An infinite doubly bridged ribbon of MgBr₂, with a cell of 6.8 bohr and model ions

The chain runs along x with period a = 6.8 bohr, and each cell holds Mg at (0, 0, 0) and Br at ±(1/2, 3.3, 0), given as (x/a, y, z) with y and z in bohr. The atoms are clamped model ions, with Z = 2, r_c = 1.3 for Mg, and Z = 7, r_c = 0.8 for Br. They repel as point charges, and attract an electron by −Z[erf(2r/r_c + 2) + erf(2r/r_c − 2)]/2r. Electrons, N = 16 per cell, move in all of three-dimensional space with kinetic energy p²/2 and repulsion 1/r (atomic units). Bound the ground-state energy per cell, e, in the limit of long periodic supercells.

Bounds are rounded outwards (lower ones down, upper ones up). Gaps and percentages come from the printed numbers.

From below. Replace the repulsion by erf(r/s)/r with s = 1.4, which is smaller and has a positive Fourier transform. Its energy then lies above its tangent at any reference charge (Onsager). Neutralize each ion by Gaussian clouds ∝ exp(−r²/w²), with the charges Mg 2 (w = 3.1); Br 7 (w = 1.6). The electrons become independent, and a cloud of charge q adds q erf(r/√(w² + s²))/r to its ion's potential, which makes it short-ranged:

r | 0.4 | 0.8 | 2 | 3 | 4
Mg | 0.54 | 0.31 | −0.34 | −0.14 | −0.048
Br | 2.3 | −0.83 | −0.64 | −0.11 | −0.014

The constants per cell are −N/(s√π) = −6.448 for the electrons' self-energy, −21.270 for the clouds', and 0.911 from the leftover repulsions Σqq′ erfc(d/√(w² + w′² + s²))/d between sites at distance d. They come from these pairs, at unrounded d:

pair | d | number per cell | energy
Mg–Br | 4.738 | 4 | 0.882
Br–Br | 6.600 | 1 | 0.003
Mg–Mg | 6.800 | 1 | 0.022
Br–Br | 6.800 | 2 | 0.004
others | – | – | 0.0003

Neumann walls can only lower the levels, so cut space at a centred tube of cross-section 16 × 10. Outside it the potential exceeds −0.019, so nothing there lies below the Fermi level, −0.180. Each screened ion's potential is negative from the walls on, so adding its mirror images lowers the potential inside and makes it periodic. Those bands are certified with 4241 cosine and plane waves, where a Schur complement for the others costs 0.010, and on 17 k-points, where concavity in k costs 0.0059. With both allowances they sum to at least −5.431, and the occupied ones, with all but the farthest waves' part of that complement, are:

band | parity | near k = 0 | sampled range | electrons | energy
1 | even in y, even in z | −0.716 | −0.716 to −0.707 | 2 | −1.422
2 | odd in y, even in z | −0.707 | −0.707 to −0.698 | 2 | −1.405
3 | even in y, even in z | −0.264 | −0.277 to −0.257 | 2 | −0.529
4 | odd in y, even in z | −0.199 | −0.256 to −0.199 | 2 | −0.448
5 | even in y, even in z | −0.192 | −0.246 to −0.192 | 2 | −0.453
6 | even in y, odd in z | −0.213 | −0.213 to −0.194 | 2 | −0.408
7 | odd in y, odd in z | −0.197 | −0.197 to −0.182 | 2 | −0.380
8 | odd in y, even in z | −0.180 | −0.197 to −0.180 | 2 | −0.379
The energies total −5.424. Concavity, the farthest waves and rounding take off another 0.007.

From above. Take Bloch orbitals that vanish on the walls (3727 waves, periodic parts frozen around each of 6 k-points). Confining the electric field to the tube can only raise its energy (Thomson), which bounds the electrostatics by an Ewald sum over mirror images, whose cores only repel. The freezing damps exchange at separation r by no more than a factor 1 − (r/22)², and what lies beyond is negative and dropped.

trial state | kinetic | ions and Hartree ≤ | exchange ≤ | e ≤ | time
unpolarized | 9.089 | −31.226 | −5.197 | −27.33 | 8 s

The lower bound depends on the clouds as follows, each with its own s. The sums list the three constants in the order above, and gaps are relative to the trial state's exchange energy.

clouds | s | constants + bands | e ≥ | gap to −27.33, over 5.197 | time
points (w = 0) | 2.2 | −4.103 − 26.158 + 0.028 − 5.508 | −35.75 | 162% | 5 s
Mg 2 (w = 3.1); Br 7 (w = 1.6) | 1.4 | −6.448 − 21.270 + 0.911 − 5.431 | −32.24 | 94% | 6 s

At fixed clouds, s trades two losses, measured here in the best trial state: the dropped repulsion erfc(r/s)/r, mirror images included, and the energy of the density's fluctuations about its mean.

s | dropped repulsion | fluctuations | constants + bands | e ≥
0.63 | 0.442 | 9.52 | −14.329 − 24.049 + 0.713 − 1.306 | −38.98
0.98 | 1.07 | 4.82 | −9.211 − 22.925 + 0.783 − 2.326 | −33.68
1.4 | 2.13 | 2.57 | −6.448 − 21.270 + 0.911 − 5.431 | −32.24
1.8 | 3.37 | 1.58 | −5.015 − 19.599 + 1.086 − 9.287 | −32.82
2.1 | 4.39 | 1.15 | −4.299 − 18.375 + 1.254 − 12.342 | −33.77

The walls can also be moved in. The spreads are the electrons' uncertified rms y and z.

tube | potential outside ≥ | e ≥ (Neumann) | spread | e ≤ (Dirichlet) | spread
12 × 6 | −0.37 | −34.09 | some at the floor | −26.35 | 3.27, 1.08
14 × 8 | −0.078 | −32.34 | 3.42, 1.27 | −27.19 | 3.34, 1.20
16 × 10 | −0.019 | −32.24 | 3.39, 1.25 | −27.33 | 3.37, 1.26

So −32.24 ≤ e ≤ −27.33, a gap of 0.307 per electron. Per cell it is 94% of the trial exchange energy and 18% of the upper bound's size. Narrowing the tube to 12 × 6 costs 1.85 below and 0.98 above, and there the proved floor outside, which is not sharp, limits the Fermi level. At s = 1.4 the two losses make up 43.4% and 52.3% of the gap, and the band sum's allowances 0.3%, which leaves 4.0% for the rest.